Ground-state bootstrap of an anharmonic well in a magnetic field

A spinless particle of unit mass and charge moves in ℝ³, with ħ = 1, in a uniform field B = 2 along z. H = ½(p − A)² + V, with A = ½B(−y, x, 0) and
  V = 0.25(x² − 1)² + y² + 3x²y² + 0.25(z − y)².
Bound the ground energy E₀ on both sides.

Bounds, including those on trial energies, are rounded outwards (lower ones down, upper ones up). Widths, growth factors and percentages come from the printed numbers, and keep two significant digits.

Expanded,
  H = 0.5p_x² + 0.5p_y² + 0.5p_z² − xp_y + yp_x + 0.25x⁴ + 3x²y² + 1.75y² − 0.5yz + 0.25z² + 0.25.
Means are averaged over the symmetries x → −x with complex conjugation; (x, y, z) → (−x, −y, −z). The equations of motion are
  i[H, x] = p_x + y
  i[H, y] = p_y − x
  i[H, z] = p_z
  i[H, p_x] = p_y − x³ − 6xy²
  i[H, p_y] = −p_x − 6x²y − 3.5y + 0.5z
  i[H, p_z] = 0.5y − 0.5z
and stationarity gives
  O = xy: ⟨xp_y⟩ + ⟨yp_x⟩ − ⟨x²⟩ + ⟨y²⟩ = 0
  O = xp_x: ⟨p_x²⟩ + ⟨xp_y⟩ + ⟨yp_x⟩ − ⟨x⁴⟩ − 6⟨x²y²⟩ = 0
  O = yp_y: ⟨p_y²⟩ − ⟨xp_y⟩ − ⟨yp_x⟩ − 6⟨x²y²⟩ − 3.5⟨y²⟩ + 0.5⟨yz⟩ = 0
  O = zp_z: ⟨p_z²⟩ + 0.5⟨yz⟩ − 0.5⟨z²⟩ = 0
No operator lowers the ground energy, so ⟨O†[H, O]⟩ ≥ 0:
  O = x − iy: −⟨xp_y⟩ + ⟨yp_x⟩ + ⟨x²⟩ + ⟨y²⟩ + 1 ≥ 0
  O = p_x + ip_y: −⟨p_x²⟩ − ⟨p_y²⟩ + ⟨x³p_y⟩ − 6⟨x²yp_x⟩ + 6⟨xy²p_y⟩ − 3.5⟨yp_x⟩ + 0.5⟨zp_x⟩ + 4.5⟨x²⟩ + 3⟨y²⟩ + 1.75 ≥ 0
  O = p_x − ip_y: ⟨p_x²⟩ + ⟨p_y²⟩ − ⟨x³p_y⟩ + 6⟨x²yp_x⟩ − 6⟨xy²p_y⟩ + 3.5⟨yp_x⟩ − 0.5⟨zp_x⟩ + 4.5⟨x²⟩ + 3⟨y²⟩ + 1.75 ≥ 0
  O = p_x − ix: −⟨p_x²⟩ + ⟨xp_y⟩ − ⟨yp_x⟩ − ⟨x⁴⟩ − 6⟨x²y²⟩ + 1.5⟨x²⟩ + 3⟨y²⟩ + 0.5 ≥ 0
  O = p_z − iz: −⟨p_z²⟩ + 0.5⟨yz⟩ − 0.5⟨z²⟩ + 0.75 ≥ 0
Products of x and p are Weyl-ordered.

The lowest Landau level and V ≥ 0 give E₀ ≥ 1. With mixed moments, H equals 1.6 + 3x²y² + Σ v†Gv, where the positive pivots of G's Gaussian elimination show that it is a sum of squares:
  v = (x², 1), G = [0.25, −0.2745; −0.2745, 0.354], pivots ≈ 0.25, 0.053
    v†Gv = 0.25x⁴ − 0.549x² + 0.354
  v = (p_z, p_y, ip_x, iz, iy, x), G = [0.5, 0, −0.065, −0.34, 0.144, 0; 0, 0.5, −0.368, 0.079, −0.895, −0.5; −0.065, −0.368, 0.5, 0, 0.5, 0.469; −0.34, 0.079, 0, 0.25, −0.25, −0.073; 0.144, −0.895, 0.5, −0.25, 1.75, 0.831; 0, −0.5, 0.469, −0.073, 0.831, 0.549], pivots ≈ 0.50, 0.50, 0.22, 0.0054, 0.017, 0.0028
    v†Gv = 0.5p_x² + 0.5p_y² + 0.5p_z² − xp_y + yp_x + 0.549x² + 1.75y² − 0.5yz + 0.25z² − 1.704
So E₀ ≥ 1.6.

By themselves, squares O†O with O above weight 2 add nothing, since their leading terms can't cancel. They count in the rows that impose both ⟨O†O⟩ ≥ 0 and ⟨O†[H, O]⟩ ≥ 0. The weights are 1 for x and y and 2 for z and each momentum. The table has the least and greatest ⟨H⟩ that the constraints allow, for all O up to a weight, from exactly checked semidefinite duals. The width between them is relative to E₀ − min V ≈ 2.18.

constraints | free moments | lower | upper | width | seconds
squares only | 15 | 1.66 | none | — | 0.06
both, weight 2 | 10 | 1.66 | 3.30 | 0.75 | 0.1
both, weight 3 | 34 | 2.1708 | 2.241 | 0.032 | 0.3
both, weight 4 | 64 | 2.176106 | 2.17684 | 3.4×10⁻⁴ | 2
both, weight 5 | 146 | 2.17613649 | 2.17613733 | 3.9×10⁻⁷ | 19

A trial state with 24 oscillator states a mode gives E₀ ≤ 2.17613677. With constraints left out at weight 4, each bound's distance from the opposite end of the best interval, [2.17613649, 2.17613677], grows by the factor in brackets:

restriction | lower | upper
momenta appear in no product | 2.156 (×650) | 2.93 (×1100)
no product of two momenta | 2.17573 (×13) | 2.1788 (×3.8)
no O above weight 2 mixes variables | 2.098 (×2500) | 2.41 (×330)
⟨O†[H, O]⟩ ≥ 0 only to weight 3, stationarity kept | 2.1708 (×170) | 2.241 (×92)
⟨O†O⟩ only to weight 3 | 2.1737 (×79) | 2.189 (×18)

With ⟨H⟩ at most the trial state's energy, the constraints bound other means, beside uncertified values.

mean of | certified at weight 4 | an optimum with squares only
L = xp_y − yp_x | [0.07093, 0.07120] | 0.58
x² + y² | [0.60688, 0.60724] | 1.32
x² − y² | [0.18929, 0.18955] | 0.87
(x² + y²)² | [0.72292, 0.72337] | not fixed

The trial states (x + iy)ᵐ exp(−(x² + y²)/4v − z²/2.84) have energies
  m = 0: 0.25/v + 17141/28400 + 1.75v + 3.75v² ≤ 2.274 at v = 0.26
  m = 1: 0.5/v − 11259/28400 + 3.5v + 11.25v² ≤ 3.175 at v = 0.24
At B = 0, weight 4 and a trial state put the ground energy in [1.890619, 1.890666], so the diamagnetic shift is in [0.2854704, 0.2855178]. Keeping the zero-field state adds B²⟨x² + y²⟩/8 ≈ 0.3396, which is 19% above the shift's upper bound. In other fields, at weight 4:

B | E₀ | ⟨xp_y − yp_x⟩
1 | [1.96554, 1.96641] | [0.0344, 0.0352]
3 | [2.48920, 2.48981] | [0.1101, 0.1116]
4 | [2.87022, 2.87067] | [0.1571, 0.1588]